The vorticity at which a superconducting ring nucleates in a non-uniform field

The linearized Ginzburg–Landau operator H = (−i∇ − A)² + 4r² acts on the continuum ring 1/2 < r < 1, with ψ = 0 at r = 1/2 and ∂ψ/∂r = 0 at r = 1. The field is B = −2 + 12r², in the hole too, plus a line of 0.5 flux quanta at the centre, so A_φ = 0.5/r − r + 3r³. Which angular factor e^(imφ) has the lowest level E, and what is E?

Bounds are rounded outwards (lower ones down, upper ones up). Gaps come from the printed numbers.

The enclosed flux is Φ = 0.5 − r² + 3r⁴ quanta, and sector m has the potential (m − Φ)²/r² + 4r². Since 0.4375 ≤ Φ ≤ 2.5, any m < 0 or m > 3 has a higher potential everywhere than the nearer of those two, and can't be lowest. Put r = 1/2 + ½x and call the radial function f(x). For f > 0 obeying the boundary conditions, a sector's lowest level lies within the range of Hf/f (Barta). When its numerator and denominator are expanded in x^j(1 − x)^(n − j), with n the larger degree, Hf/f is a weighted mean of the ratios of their coefficients. Numerical solutions suggest separating the sectors at 11.2.

m = 1: Hf = [−(256 + 512x + 256x²)f″ − (256 + 256x)f′ + (145 + 184x + 148x² + 152x³ + 302x⁴ + 360x⁵ + 228x⁶ + 72x⁷ + 9x⁸)f]/(64 + 128x + 64x²), with f′(1) = 0.
  f = x(38 − 19x − x² − 3x³ + 3x⁴), f′ = 38 − 38x − 3x² − 12x³ + 15x⁴,
  Hf/f = (26502 + 36749x + 10431x² − 19927x³ − 10877x⁴ + 7898x⁵ + 1510x⁶ − 2406x⁷ − 1428x⁸ + 153x⁹ + 459x¹⁰ + 189x¹¹ + 27x¹²)/(2432 + 3648x − 64x² − 1536x³ − 256x⁴ + 192x⁵ + 192x⁶).
The ratios are 26502/2432 ≈ 10.90, 354773/32832 ≈ 10.81, 2163802/200576 ≈ 10.79, 7936018/733504 ≈ 10.82, 19461250/1788800 ≈ 10.88, 33571984/3065152 ≈ 10.95, 41734768/3784448 ≈ 11.03, 37648832/3392704 ≈ 11.10, 24449600/2192384 ≈ 11.15, 11139776/996480 ≈ 11.18, 3374592/302720 ≈ 11.15, 608384/55296 ≈ 11.00, 49280/4608 ≈ 10.69, all below 11.2.

m = 0: Hf = [−(256 + 512x + 256x²)f″ − (256 + 256x)f′ + (113 + 312x + 596x² + 536x³ + 398x⁴ + 360x⁵ + 228x⁶ + 72x⁷ + 9x⁸)f]/(64 + 128x + 64x²).
  f = x(14 − 7x − 4x² + 3x³), f′ = 14 − 14x − 12x² + 12x³,
  Hf/f = (14894 + 16889x − 6580x² − 9865x³ + 372x⁴ + 1898x⁵ + 688x⁶ − 834x⁷ − 210x⁸ + 333x⁹ + 180x¹⁰ + 27x¹¹)/(896 + 1344x − 256x² − 768x³ + 128x⁴ + 192x⁵).
The ratios are 14894/896 ≈ 16.62, 180723/11200 ≈ 16.14, 981480/62464 ≈ 15.71, 3148430/205248 ≈ 15.34, 6626272/441728 ≈ 15.00, 9603280/654272 ≈ 14.68, 9775424/681216 ≈ 14.35, 6986176/499264 ≈ 13.99, 3433344/252928 ≈ 13.57, 1103936/84608 ≈ 13.05, 208896/16896 ≈ 12.36, 17792/1536 ≈ 11.58, all above 11.2.

m = 2: Hf = [−(256 + 512x + 256x²)f″ − (256 + 256x)f′ + (689 + 56x − 300x² − 232x³ + 206x⁴ + 360x⁵ + 228x⁶ + 72x⁷ + 9x⁸)f]/(64 + 128x + 64x²).
  f = x(48 − 24x + 14x² − 26x³ + 16x⁴ − 3x⁵), f′ = 48 − 48x + 42x² − 104x³ + 80x⁴ − 18x⁵,
  Hf/f = (36144 + 36840x + 66094x² − 75850x³ − 30888x⁴ + 43365x⁵ + 6252x⁶ − 5144x⁷ − 3472x⁸ + 6x⁹ + 822x¹⁰ + 234x¹¹ − 72x¹² − 27x¹³)/(3072 + 4608x + 896x² − 1408x³ − 1408x⁴ + 192x⁵ + 640x⁶ − 192x⁷).
The ratios are 36144/3072 ≈ 11.77, 506712/44544 ≈ 11.38, 3327406/295808 ≈ 11.25, 13419808/1191168 ≈ 11.27, 36793542/3244032 ≈ 11.34, 72010761/6306624 ≈ 11.42, 103150608/8999296 ≈ 11.46, 109328440/9539008 ≈ 11.46, 85749344/7507968 ≈ 11.42, 49229248/4332992 ≈ 11.36, 20161408/1782272 ≈ 11.31, 5596992/494912 ≈ 11.31, 947840/83200 ≈ 11.39, 74304/6400 ≈ 11.61, all above 11.2.

m = 3: Hf = [−(256 + 512x + 256x²)f″ − (256 + 256x)f′ + (1745 − 72x − 748x² − 616x³ + 110x⁴ + 360x⁵ + 228x⁶ + 72x⁷ + 9x⁸)f]/(64 + 128x + 64x²).
  f = x(2 − x), f′ = 2 − 2x,
  Hf/f = (4514 − 865x − 1424x² − 484x³ + 836x⁴ + 610x⁵ + 96x⁶ − 84x⁷ − 54x⁸ − 9x⁹)/(128 + 192x − 64x³).
The ratios are 4514/128 ≈ 35.27, 39761/1344 ≈ 29.58, 154160/6144 ≈ 25.09, 344504/16064 ≈ 21.45, 488352/26496 ≈ 18.43, 455904/28608 ≈ 15.94, 282112/20224 ≈ 13.95, 113344/9024 ≈ 12.56, 27520/2304 ≈ 11.94, 3136/256 ≈ 12.25, all above 11.2.

So the ground state has m = 1. Polynomials fitted to flatten Hf/f about the numerical energies, checked exactly, for it and for m = 2, which lies about 0.405 higher:
degree | E ≥ | E ≤ | m = 2 level ≥ | ≤ | E's gap/splitting | seconds
3 | 9.2 | 14.3 | 10.7 | 18.8 | 13 | 0.009
4 | 10.3 | 12.5 | 9.6 | 15.3 | 5.4 | 0.02
6 | 10.984 | 11.026 | 11.29 | 11.55 | 0.10 | 0.02
8 | 11.0024 | 11.0056 | 11.401 | 11.417 | 0.0079 | 0.03
11 | 11.003992 | 11.004013 | 11.40907 | 11.40923 | 5.2e-5 | 0.04
15 | 11.004002415 | 11.004002442 | 11.40914546 | 11.40914573 | 6.7e-8 | 0.06

The candidate sectors' lowest levels are about 13.429 (m = 0), 11.004 (m = 1), 11.409 (m = 2) and 14.544 (m = 3).

The lowest sector as B is scaled, with the flux line fixed:
factor | m | lower | upper
0.3 | 1 | 10.5045 | 10.5046
0.55 | 1 | 10.5160 | 10.5161
0.85 | 1 | 10.7751 | 10.7752
1 | 1 | 11.0040 | 11.0041
1.1 | 1 | 11.1928 | 11.1929